A renormalized lower bound for the spin-½ XXZ chain with a field along x

Each site n ∈ ℤ has a spin Sₙ of length ½ (ħ = 1), and

H = Σₙ [−(SˣₙSˣₙ₊₁ + SʸₙSʸₙ₊₁) + 0.5 SᶻₙSᶻₙ₊₁ − 0.5 Sˣₙ].

Bound the ground-state energy per site, e, by consistent marginals that a matrix-product tensor compresses.

Bounds are rounded outwards (lower ones down, upper ones up). Gaps come from the printed numbers.

Take the matrix-product state with A(↑) = [[5, −2], [2, 0]] and A(↓) = [[5, 2], [−2, 0]]. On the entries 11, 12, 22 of a symmetric M, its transfer map M → ΣAMAᵀ is [[50, 0, 8], [0, −8, 0], [8, 0, 0]], with leading eigenvalue 25 + √689 ≈ 51.25. Contracting with the fixed point [[0.865, 0], [0, 0.135]] (shown rounded) on both sides gives ⟨SˣₙSˣₙ₊₁ + SʸₙSʸₙ₊₁⟩ = 0.30113, ⟨SᶻₙSᶻₙ₊₁⟩ = −0.07434 and ⟨Sˣₙ⟩ = 0.45242, so e ≤ −0.5645. Bond dimension χ = 16 gives e ≤ −0.565879. The best product state found has −0.500000, which puts the correlation energy at about 0.065879. Gaps to −0.565879, in brackets below, are fractions of that.

Minimizing the energy over density matrices of a window whose left and right marginals agree gives e ≥ −0.701 on 2 sites (205%), −0.5723 on 3 (9.7%), −0.5705 on 4 (7.0%), −0.56659 on 5 (1.1%), −0.56624 on 6 (0.55%) and −0.565972 on 7 (0.14%), the last in 2 s.

Beyond six sites, keep only ω = (1⊗W⊗1)ρ(1⊗W⊗1)ᵀ, of side 4χ², where W sends the inner spins to the product of their matrices: ↑↑ → [[21, −10], [10, −4]], ↑↓ → [[29, 10], [10, 4]], ↓↑ → [[29, −10], [−10, 4]], ↓↓ → [[21, 10], [−10, −4]], and so on. If R and L multiply in one more spin's matrix on the right and on the left, the next length's ω′ ⪰ 0 has tr_right ω′ = (1⊗R)ω(1⊗R)ᵀ and tr_left ω′ = (L⊗1)ω(L⊗1)ᵀ. The state is also averaged over the rotation by π about x, which the six-site ρ must respect. The true state meets all these conditions whatever the tensor, so each entry below is a lower bound on e. A column ends when it stalls, closes the gap or grows costly.

sites | side of ρ | the tensor above | a χ = 3 tensor with energy −0.565811 | a χ = 4 tensor with energy −0.565879
8 | 256 | −0.565920 (0.062%), 0.3 s | −0.565920 (0.062%), 0.7 s | −0.565920 (0.062%), 4 s
12 | 4096 | −0.565896 (0.026%), 0.6 s | −0.565889 (0.015%), 2 s | −0.565881 (0.0030%), 17 s
16 | 65536 | −0.565895 (0.024%), 0.7 s | −0.565889 (0.015%), 3 s | not run
24 | 2²⁴ | not run | −0.565889 (0.015%), 7 s | not run

Compression leaves a gap of 0.000002 at best in this table, 47 times smaller than the 0.000093 of seven full sites. A random χ = 2 tensor gives −0.56602 (0.21%) on 12 sites. Altogether −0.565881 ≤ e ≤ −0.565879. The lower bound comes from the table's entry for 12 sites and χ = 4, and the upper from the state with χ = 16, by separate certificates that are not printed.

uncertified mean | optimum on 12 sites, χ = 4 | a trial state of large χ
SˣₙSˣₙ₊₁ + SʸₙSʸₙ₊₁ | 0.3058 | 0.3058
SᶻₙSᶻₙ₊₁ | −0.0795 | −0.0795
Sˣₙ | 0.4406 | 0.4406